An electron in an island with two mirror planes and 7 facets

In nm, the crystal is cut out by z ≥ 0, x ≤ 4, y ≤ 4 and y + z ≤ 5, with their images under sign changes of x and y. Bound the lowest eigenvalue λ of the continuum −∇² with hard walls, and the confinement energy 38.1λ/m meV for an effective mass of m = 0.25 electron masses.

Bounds are rounded outwards (lower ones down, upper ones up). Gaps, percentages and energies in meV come from the printed bounds.

facet | copies | corners | area | distance from (0, 0, 2) | copies×area/distance
z = 0 | 1 | (−4, −4, 0), (4, −4, 0), (4, 4, 0), (−4, 4, 0) | 64 | 2 | 32
x = 4 | 2 | (4, −4, 1), (4, −4, 0), (4, 4, 0), (4, 4, 1), (4, 0, 5) | 24 | 4 | 12
y = 4 | 2 | (−4, 4, 0), (−4, 4, 1), (4, 4, 1), (4, 4, 0) | 8 | 4 | 4
y + z = 5 | 2 | (−4, 4, 1), (−4, 0, 5), (4, 0, 5), (4, 4, 1) | 32√2 | 3√2/2 | 128/3

The volume is 128/3 + 64 + 64/3 + 64 = 192, and a ball of that volume has a lower level (Faber–Krahn), so λ ≥ 0.7705. A trial state that is constant on scaled copies of the surface gives λ ≤ π²Σ(area/distance)/(3×volume) ≈ π²×90.667/(3×192.00), at most 1.554.

The section at height z has the area S = 64 for 0 ≤ z ≤ 1 and 80 − 16z for 1 ≤ z ≤ 5. By Faber–Krahn in the plane it costs at least V = (2.4048255…)²π/S, so the lowest level of −f″ + Vf is a lower bound. With each slab's least V, integrate −f″ + Vf = 0.868f downwards from f(5) = 0:

down to z | largest S | V ≥ | −f′/f
4.75 | 4.000 | 4.54 | 4.30
4.5 | 8.000 | 2.27 | 2.27
4.25 | 12.00 | 1.51 | 1.56
4 | 16.00 | 1.13 | 1.17
3.75 | 20.00 | 0.908 | 0.913
3.5 | 24.00 | 0.757 | 0.720
3.25 | 28.00 | 0.648 | 0.563
3 | 32.00 | 0.567 | 0.427
2.75 | 36.00 | 0.504 | 0.303
2.5 | 40.00 | 0.454 | 0.184
2.25 | 44.00 | 0.412 | 0.066
2 | 48.00 | 0.378 | −0.057
1.75 | 52.00 | 0.349 | −0.191
1.5 | 56.00 | 0.324 | −0.345
1.25 | 60.00 | 0.302 | −0.535
1 | 64.00 | 0.283 | −0.790
0.75 | 64.00 | 0.283 | −1.17
0.5 | 64.00 | 0.283 | −1.88
0.25 | 64.00 | 0.283 | −3.86
0 | 64.00 | 0.283 | −168

With no node, λ ≥ 0.868. Among states even under x → −x and y → −y, Liu's Crouzeix–Raviart bound (10215 faces) puts the first two levels above 1.03 and 1.94. Given the second, Lehmann–Goerisch turns each Ritz upper bound into a lower one, here with polynomials on 75 tetrahedra:

degree | functions | lower | upper | gap/upper | time
2 | 92 | 1.099 | 1.174 | 6.4% | 20 ms
3 | 318 | 1.1406 | 1.1418 | 0.11% | 50 ms
4 | 764 | 1.141241 | 1.141321 | 0.0070% | 0.1 s
6 | 2616 | 1.1412868 | 1.1412878 | 8.8×10⁻⁵% | 0.5 s

With 1.1412868 ≤ λ ≤ 1.1412878, the energy is 173.932 to 173.933 meV, of which Faber–Krahn proves 68% and the slices 76%. The lowest level that is odd under x → −x lies in [1.60377, 1.60401], by the same method, so it is 70.482 to 70.520 meV higher. The lowest level that is odd under y → −y lies in [2.1282, 2.1300], by the same method, so it is 150.40 to 150.68 meV higher.